When does the tail ln(r)/r⁶ outside a hard core first bind in four dimensions, ℓ = 0? Pointwise and averaged bounds

Take H = −∇² − g v(r) (ħ = 1, mass ½) in the continuum in four dimensions, with v(r) = ln(r)/r⁶ outside a hard core at r = 1, where the wavefunction vanishes. Bound states with ℓ = 0 appear at g = g₁, g₂, …. Write the radial function at zero energy as f/r², and bound g₁ by iterating from f₀ = 1. Compare the start 1 − 1/r⁴, and the case of ℓ = 1.

Bounds are rounded outwards (lower ones down, upper ones up), and Temple's parameter ρ is rounded down. Errors and gaps come from the printed numbers.

Let h = Gf be the bounded solution of −h″ + h′/r = v f with h(1) = 0. G has a positive kernel and eigenvalues 1/gⱼ, so g₁ lies between the extremes of f/Gf for any positive f (Collatz–Wielandt). Put fₙ₊₁ = Gfₙ.

v f₀ = ln(r)/r⁶
f₁ = 5/288 − 5/(288r⁴) − ln(r)/(24r⁴)
f₀/f₁ has its minimum 1/(5/288) = 288/5 = 57.6 at r = ∞, and diverges at r = 1.
v f₁ = 5 ln(r)/(288r⁶) − 5 ln(r)/(288r¹⁰) − ln²(r)/(24r¹⁰)
f₂ = 2207/10368000 − 25/(82944r⁴) − 5 ln(r)/(6912r⁴) + 17/(192000r⁸) + 13 ln(r)/(28800r⁸) + ln²(r)/(1920r⁸)
f₁/f₂ has its minimum (5/288)/(2207/10368000) = 180000/2207 ≈ 81.559 at r = ∞, and has its maximum, from the slopes, (1/36)/(73/324000) = 9000/73 ≈ 123.29 at r = 1. Then f₃ and f₄ are found in the same way, but not written out.

G is symmetric, so aᵢ₊ⱼ = ∫₁^∞ v fᵢ fⱼ dr/r depends only on i + j, and each aₖ/aₖ₊₁ is a Rayleigh quotient above g₁.
a₀ = 1/36 ≈ 0.02777778
a₁ = 5/10368 − 1/5760 − 1/12000 = 73/324000 ≈ 0.0002253086, a₀/a₁ = 9000/73 ≈ 123.2877
a₂ = 2207/373248000 − 1/331776 − 1/691200 + 17/37632000 + 13/39513600 + 1/12293120 = 6481/2800526400 ≈ 2.314208×10⁻⁶, a₁/a₂ = 3154914/32405 ≈ 97.35886
a₃ ≈ 2.4630413×10⁻⁸, a₂/a₃ ≈ 93.95733
a₄ ≈ 2.6407627×10⁻¹⁰, a₃/a₄ ≈ 93.27007

Temple's inequality needs a number ρ ≤ g₂. Here Tr G = ∫₁^∞ r v (1 − 1/r²) dr/2 = 5/288 ≈ 0.017361, so g₁ ≤ a₁/a₂ ≤ 97.36 gives g₂ ≥ 1/(5/288 − 1/97.36) ≥ 141. With ρ = 141, g₁ ≥ (ρaₖ₊₁ − aₖ)/(ρaₖ₊₂ − aₖ₊₁) if the numerator is positive, and k = 0 gives about 0.00399074/0.000100995. The row for fₙ gives the extremes of fₙ₋₁/fₙ, and then Temple's lower and Rayleigh's upper bound from the unrounded moments up to a₂ₙ, each pair with its relative gap.

iterate | least ratio | greatest | gap/g₁ | Temple | Rayleigh | gap/g₁
f₁ | 57.6 | none | open | 39.5 | 97.4 | 62%
f₂ | 81.5 | 123.3 | 45% | 91.9 | 93.28 | 1.5%
f₃ | 89.7 | 97.4 | 8.3% | 93.006 | 93.078 | 0.077%
f₄ | 92.19 | 93.96 | 1.9% | 93.0627 | 93.06684 | 0.0044%

A validated node count gives 93.066160 < g₁ < 93.066161, and g₂ ≈ 383.8. Measured from the middle of that interval, the last step divided the least ratio's error by 3.8 and Rayleigh's by 17. Knowing g₂ ≥ 383 would raise Temple's bound at f₂ to 93.048, and cut its error from 1.3% to 0.020%.

Starting instead from f₀ = 1 − 1/r⁴:
v f₀ = ln(r)/r⁶ − ln(r)/r¹⁰
f₁ = 419/28800 − 5/(288r⁴) − ln(r)/(24r⁴) + 9/(3200r⁸) + ln(r)/(80r⁸)
f₀/f₁ has its minimum 1/(419/28800) = 28800/419 ≈ 68.735 at r = ∞, and has its maximum, from the slopes, 4/(4/225) = 225 at r = 1.
v f₁ = 419 ln(r)/(28800r⁶) − 5 ln(r)/(288r¹⁰) − ln²(r)/(24r¹⁰) + 9 ln(r)/(3200r¹⁴) + ln²(r)/(80r¹⁴)
f₂ = 37631/222264000 − 419/(1658880r⁴) − 419 ln(r)/(691200r⁴) + 17/(192000r⁸) + 13 ln(r)/(28800r⁸) + ln²(r)/(1920r⁸) − 4997/(948326400r¹²) − 449 ln(r)/(11289600r¹²) − ln²(r)/(13440r¹²)
f₁/f₂ has its minimum (419/28800)/(37631/222264000) = 6467265/75262 ≈ 85.930 at r = ∞, and has its maximum, from the slopes, (4/225)/(4741/27783000) = 493920/4741 ≈ 104.18 at r = 1.
a₀ = 1/36 − 1/50 + 1/196 = 142/11025 ≈ 0.01287982
a₁ = 20494/156279375 ≈ 0.0001311369, a₀/a₁ = 1006425/10247 ≈ 98.21655
a₂ ≈ 1.3925895×10⁻⁶, a₁/a₂ ≈ 94.16770
So a₁/a₂ gives g₁ ≤ 94.2, an error of 1.2% instead of 4.7%, and f₁/f₂ lies between 85.9 and 104.2, a gap of 20% instead of 45%.

For ℓ = 1, the radial function is f/r³, −h″ + 3h′/r = v f with h(1) = 0, and aᵢ₊ⱼ = ∫₁^∞ v fᵢ fⱼ dr/r³. From f₀ = 1:
v f₀ = ln(r)/r⁶
f₁ = 3/256 − 3/(256r⁴) − ln(r)/(32r⁴)
f₀/f₁ has its minimum 1/(3/256) = 256/3 ≈ 85.333 at r = ∞, and diverges at r = 1.
v f₁ = 3 ln(r)/(256r⁶) − 3 ln(r)/(256r¹⁰) − ln²(r)/(32r¹⁰)
f₂ = 5/55296 − 9/(65536r⁴) − 3 ln(r)/(8192r⁴) + 83/(1769472r⁸) + 19 ln(r)/(73728r⁸) + ln²(r)/(3072r⁸)
f₁/f₂ has its minimum (3/256)/(5/55296) = 648/5 = 129.6 at r = ∞, and has its maximum, from the slopes, (1/64)/(29/442368) = 6912/29 ≈ 238.34 at r = 1.
a₀ = 1/64 = 0.015625
a₁ = 3/16384 − 1/12288 − 1/27648 = 29/442368 ≈ 0.00006555628, a₀/a₁ = 6912/29 ≈ 238.3448
a₂ = 5/3538944 − 1/1048576 − 1/2359296 + 83/452984832 + 19/150994944 + 1/33554432 = 113/301989888 ≈ 3.741847×10⁻⁷, a₁/a₂ = 59392/339 ≈ 175.1976
a₃ ≈ 2.2639973×10⁻⁹, a₂/a₃ ≈ 165.2761
a₄ ≈ 1.3907796×10⁻¹¹, a₃/a₄ ≈ 162.7862
Tr G² = 77/1769472 ≈ 0.000043516 and g₁ ≤ a₁/a₂ ≤ 175.2 allow ρ = 302. Temple's quotient at f₂ is about (3.09542×10⁻⁷)/(1.93616×10⁻⁹), so the moments give 159.8 ≤ g₁ ≤ 162.8, while f₁/f₂ lies between 129 and 239. These gaps are 1.9% and 68% of the node count's g₁ ≈ 161.8.